Blume–Capel model on the Cairo pentagonal lattice, with J₁, J₂, J₃, J₄ and D

The infinite Cairo pentagonal lattice has sites (0,0), (4,4) of type A and (1,−3), (−3,−1), (3,1), (−1,3) of type B, repeated with periods (8,0) and (0,8), with metric R² = x² + y². Each site has a spin S = 0 or ±1, and H = Σ J SᵢSⱼ + Σ D Sᵢ², counting each pair once, with couplings labelled by symmetry class.

class | R² | example | pairs per site
1 | 8 | (5,−1) to (3,1), B–B | 1/3
2 | 10 | (0,0) to (3,1), A–B | 4/3
3 | 20 | (3,1) to (−1,3), B–B | 4/3
4 | 26 | (0,0) to (1,5), A–B | 4/3

Bound the ground-state energy per site, E₀, for (J₁, J₂, J₃, J₄, D) = (3, 2, 1, 1, 1), (3, −3, 3, −1, 1), (3, 2, 2, 1, 1) and (4, −1, 2, 1, 1).

With spatial averages Q = ⟨S²⟩ and C = ⟨SᵢSⱼ⟩, the energy per site is E = (1/3)J₁C₁ + (4/3)J₂C₂ + (4/3)J₃C₃ + (4/3)J₄C₄ + (1/3)DQ_A + (2/3)DQ_B. An inequality that holds in every state of a small cluster can be averaged over all the cluster's symmetry images. That makes it a linear constraint on these moments in any configuration, periodic or not. Below, a, b, c, … are the values on a cluster's sites, in order, and brackets give the classes of their pairs. Each step adds a constraint that the last optimum violates, and minimizes E again. The steps were picked from a wider search, with the final certificate known.

For (3, 2, 1, 1, 1), E = (1/3)Q_A + (2/3)Q_B + C₁ + (8/3)C₂ + (4/3)C₃ + (4/3)C₄. Term by term, E ≥ −19/3 at the moments (Q_A, Q_B, C₁, C₂, C₃, C₄) = (0, 0, −1, −1, −1, −1).
On the pair a (3,1), b (−1,3) [types BB; in class 3], b² + ab ≥ 0 in all 3² states, so L₁ = Q_B + C₃ ≥ 0. It was −1 at the last optimum; now linear programming gives E ≥ −17/3 at (0, 1, −1, −1, −1, −1).
On (0,0), (3,1) [types AB; in class 2], a² + ab ≥ 0 in all 3² states, so L₂ = Q_A + C₂ ≥ 0. It was −1; now E ≥ −16/3 at (1, 1, −1, −1, −1, −1).
On the triangle a (0,0), b (3,1), c (1,5) [types ABB; ab in class 2; bc in 3; ac in 4], ab + ac + bc ≥ −1 in all 3³ states, so L₃ = 1 + C₂ + C₃ + C₄ ≥ 0. It was −2; now E ≥ −10/3 at (1, 0, −1, −1, 0, 0).
On (5,−1), (0,0), (3,1) [types BAB; ac in 1; bc in 2; ab in 4], ab + ac + bc ≥ −1 in all 3³ states, so L₄ = 1 + C₁ + C₂ + C₄ ≥ 0. It was −1; now E ≥ −8/3 at (1, 1, −1, −1, −1, 1).
On (0,0), (3,1), (−1,3) [types ABB; ab, ac in 2; bc in 3], a² + c² + ab + 2ac + bc ≥ 0 in all 3³ states, so L₅ = Q_A + Q_B + 3C₂ + C₃ ≥ 0. It was −2; now E ≥ −16/9 at (1, 1, −1, −1/3, −1, 1/3).
On (3,1), (−1,3), (1,5) [types BBB; bc in 1; ab, ac in 3], ab + ac + bc ≥ −1 in all 3³ states, so L₆ = 1 + C₁ + 2C₃ ≥ 0. It was −2; now E ≥ −14/9 at (1, 1/3, −1/3, −1/3, −1/3, −1/3).
On the sites of L₄, a² + c² + ab + 2ac + bc ≥ 0 in all 3³ states, so L₇ = 2Q_B + 2C₁ + C₂ + C₄ ≥ 0. It was −2/3; now E ≥ −40/27 at (1, 2/3, −1/3, −4/9, −1/3, −2/9).
On the sites of L₅, ab + ac + bc ≥ −1 in all 3³ states, so L₈ = 1 + 2C₂ + C₃ ≥ 0. It was −2/9; now E ≥ −13/9 at (2/3, 2/3, −1/3, −1/3, −1/3, −1/3).
On a (0,0), b (3,1), c (−1,3), d (1,5) [types ABBB], add these lines, whose means follow the arrows:
  2a² → 2Q_A
  b² + c² + d² → 3Q_B
  2cd → 2C₁
  3(ab + ac) → 6C₂
  2(bc + bd) → 4C₃
  3ad → 3C₄
Over 3⁴ states the least sum is 0, so L₉ = 2Q_A + 3Q_B + 2C₁ + 6C₂ + 4C₃ + 3C₄ ≥ 0. It was −5/3; now E ≥ −10/9 at (1, 2/3, 1/3, −2/3, 1/3, −2/3).
The certificate is E + 10/9 = (1/9)L₃ + (5/9)L₄ + (1/3)L₈ + (2/9)L₉ + (1/9)(1 − Q_A), in which no term is negative. From above, a search of periodic cells suggests S = 0 where y ≡ 1 mod 6; S = +1 for 0, 2, 4; otherwise S = −1 (18-site cell). Per cell SᵢSⱼ sums to 2 over 6, −16 over 24, 8 over 24 and −16 over 24 pairs, which matches the optimum, so E₀ = −10/9.
Relative to the ordering energy (a uniformly random configuration’s energy minus this one’s), 2/3 + 10/9 = 16/9, the gap went 294%, 256%, 238%, 125%, 88%, 38%, 25%, 21%, 19%, 0, and dropping one constraint reopens it to 3.1% (L₃), 31% (L₄), 6.3% (L₈) or 19% (L₉). In this structure (1,13), (3,1), (5,7) and (7,19) and their periodic copies can each change at no cost, and no two share a term, so the residual entropy is at least (2/9) ln 2 per site.

For (3, −3, 3, −1, 1), E = (1/3)Q_A + (2/3)Q_B + C₁ − 4C₂ + 4C₃ − (4/3)C₄. With L₁ to L₉, E ≥ −23/3 at (0, 1, 1, 1, −1, 1).
On (0,0), (1,5) [types AB; in class 4], a² − ab ≥ 0 in all 3² states, so L₁₀ = Q_A − C₄ ≥ 0. It was −1; now E ≥ −22/3 at (1, 1, 1, 1, −1, 1).
On the sites of L₅, −ab − ac + bc ≥ −1 in all 3³ states, so L₁₁ = 1 − 2C₂ + C₃ ≥ 0. It was −2; now E ≥ −130/33 at (1, 1/11, −9/11, 5/11, −1/11, 1).
On the sites of L₁₀, b² − ab ≥ 0 in all 3² states, so L₁₂ = Q_B − C₄ ≥ 0. It was −10/11; now E ≥ −10/3 at (1, 1, −1, 1/2, 0, 1).
On the sites of L₃, a² + c² − ab − 2ac + bc ≥ 0 in all 3³ states, so L₁₃ = Q_A + Q_B − C₂ + C₃ − 2C₄ ≥ 0. It was −1/2; now E ≥ −3 at (1, 1/2, −1, 1/2, 0, 1/2).
On the sites of L₄, −ab + ac − bc ≥ −1 in all 3³ states, so L₁₄ = 1 + C₁ − C₂ − C₄ ≥ 0. It was −1; now E ≥ −26/9 at (1, 1/3, −1/3, 1/3, −1/3, 1/3).
On the sites of L₃, b² + c² − ab − ac + 2bc ≥ 0 in all 3³ states, so L₁₅ = 2Q_B − C₂ + 2C₃ − C₄ ≥ 0. It was −2/3; now E ≥ −20/7 at (1, 6/7, −1/7, 2/7, −3/7, 4/7).
On the sites of L₃, −ab − ac + bc ≥ −1 in all 3³ states, so L₁₆ = 1 − C₂ + C₃ − C₄ ≥ 0. It was −2/7; now E ≥ −25/9 at (2/3, 2/3, −1/3, 1/3, −1/3, 1/3).
On a (0,0), b (3,1), c (−1,3), d (1,5) [types ABBB; cd in 1; ab, ac in 2; bc, bd in 3; ad in 4], a² + b² + c² − 2ab − 2ac − ad + 2bc + bd + cd ≥ 0 in all 3⁴ states, so L₁₇ = Q_A + 2Q_B + C₁ − 4C₂ + 3C₃ − C₄ ≥ 0. It was −1; now E ≥ −22/9 at (1, 1, −1/3, 1/3, −1/3, 1/3).
The certificate is E + 22/9 = (5/9)L₆ + (2/3)L₁₁ + (8/9)L₁₆ + (4/9)L₁₇ + (1/9)(1 − Q_A) + (2/9)(1 − Q_B). Take S = −1 where y ≡ 1 mod 6; otherwise S = +1 (18-site cell). Per cell SᵢSⱼ sums to −2 over 6, 8 over 24, −8 over 24 and 8 over 24 pairs, which matches the optimum, so E₀ = −22/9.
Relative to the ordering energy, 2/3 + 22/9 = 28/9, the gap went 168%, 157%, 48%, 29%, 18%, 14%, 13%, 11%, 0, and dropping one constraint reopens it to 18% (L₆), 14% (L₁₁), 11% (L₁₆) or 11% (L₁₇). For general couplings the multipliers are (4J₂ + 8J₃ + 4J₄ − J₁)/9 on L₆, (4J₃ + 4J₄ − 2J₁)/3 on L₁₁, (4J₂ + 8J₃ − 4J₁ − 8J₄)/9 on L₁₆, (4J₁ − 4J₂ − 8J₃ − 4J₄)/9 on L₁₇, (4J₁ − 4J₂ − 8J₃ − 4J₄ − 3D)/9 on (1 − Q_A) and (8J₁ − 8J₂ − 16J₃ − 8J₄ − 6D)/9 on (1 − Q_B). Varying J₄ alone, the proof holds for −3/2 ≤ J₄ ≤ −3/4. Above −3/4 the structure is beaten by S = −1 where x ≡ 3, 5 mod 8; S = +1 for 1, 7; otherwise S = 0 (6-site cell), with moments (0, 1, 1, 0, −1, 0).

For (3, 2, 2, 1, 1), E = (1/3)Q_A + (2/3)Q_B + C₁ + (8/3)C₂ + (8/3)C₃ + (4/3)C₄. With L₁ to L₁₇, E ≥ −14/9 at (1, 1, −1/3, −1/3, −1/3, −1/3).
The certificate is E + 14/9 = (4/9)L₃ + (11/27)L₆ + (2/9)L₈ + (8/27)L₉ + (7/27)(1 − Q_A) + (2/9)(1 − Q_B). Take S = +1 where y ≡ 1, 3 mod 6; otherwise S = −1 (18-site cell). Per cell SᵢSⱼ sums to −2 over 6, −8 over 24, −8 over 24 and −8 over 24 pairs, which matches the optimum, so E₀ = −14/9.
Relative to the ordering energy, 2/3 + 14/9 = 20/9, dropping one constraint reopens the gap to 20% (L₃), 24% (L₆), 5.0% (L₈) or 15% (L₉). The simpler choice of S = 0 where y ≡ 4, 12 mod 16; S = −1 for 0, 3, 7, 9, 13; otherwise S = +1 (12-site cell) has moments (1/2, 1, 0, 0, −1/2, −1/2), so the certificate's nonzero terms are L₈ = 1/2, L₉ = 1/2 and 1 − Q_A = 1/2, and it lies (2/9)·(1/2) + (8/27)·(1/2) + (7/27)·(1/2) = 7/18 above the lower bound.

For (4, −1, 2, 1, 1), E = (1/3)Q_A + (2/3)Q_B + (4/3)C₁ − (4/3)C₂ + (8/3)C₃ + (4/3)C₄. With L₁ to L₁₇, E ≥ −5/2 at (1/2, 2/3, −1/3, 1/3, −1/3, −1).
On a (5,−1), b (0,0), c (−1,3), d (1,5) [types BABB; cd in 1; bc in 2; ab, bd in 4; ac, ad in a further class 7, with R² = 52], 2b² + 2ab − ac + ad − 2bc + 2bd − cd ≥ −1 in all 3⁴ states, so L₁₈ = 1 + 2Q_A − C₁ − 2C₂ + 4C₄ ≥ 0. It was −7/3; now E ≥ −2 at (1, 1/2, −1/3, 1/3, −1/3, −2/3).
On the sites of L₆, b² + c² + ab + ac + 2bc ≥ 0 in all 3³ states, so L₁₉ = Q_B + C₁ + C₃ ≥ 0. It was −1/6; now E ≥ −41/21 at (1, 6/7, −5/7, 3/7, −1/7, −5/7).
On a (5,−1), b (0,0), c (−1,3), d (4,4) [types BABA; bc in 2; ab, ad, cd in 4], ab + ad − bc + cd ≥ −2 in all 3⁴ states, so L₂₀ = 2 − C₂ + 3C₄ ≥ 0. It was −4/7; now E ≥ −11/6 at (1/2, 1, −1, 1/2, 0, −1/2).
The certificate is E + 11/6 = (15/16)L₆ + (1/24)L₇ + (5/24)L₁₇ + (1/16)L₁₈ + (1/6)L₁₉ + (5/12)L₂₀. Take S = 0 at (−4,4), (4,4); S = −1 at (1,−3), (−3,−1), (0,0), (3,1), (−1,3); otherwise S = +1, with periods (8,8), (8,−8) (12-site cell). Per cell SᵢSⱼ sums to −4 over 4, 8 over 16, 0 over 16 and −8 over 16 pairs, which matches the optimum, so E₀ = −11/6.
Relative to the ordering energy, 2/3 + 11/6 = 5/2, the gap went 27%, 6.7%, 4.8%, 0, and dropping one constraint reopens it to 19% (L₆), 3.0% (L₁₈), 1.3% (L₁₉) or 4.8% (L₂₀). Dropping just L₇ or L₁₇ costs nothing. As C₂ = 1/2 − (3/16)L₆ − (3/8)L₇ − (3/8)L₁₇ + (3/16)L₁₈ + (3/2)L₁₉ − (1/4)L₂₀, any configuration within ε of E₀ has 1/2 − 9ε ≤ C₂ ≤ 1/2 + 9ε.

The searches whose results were kept took 0.4 s.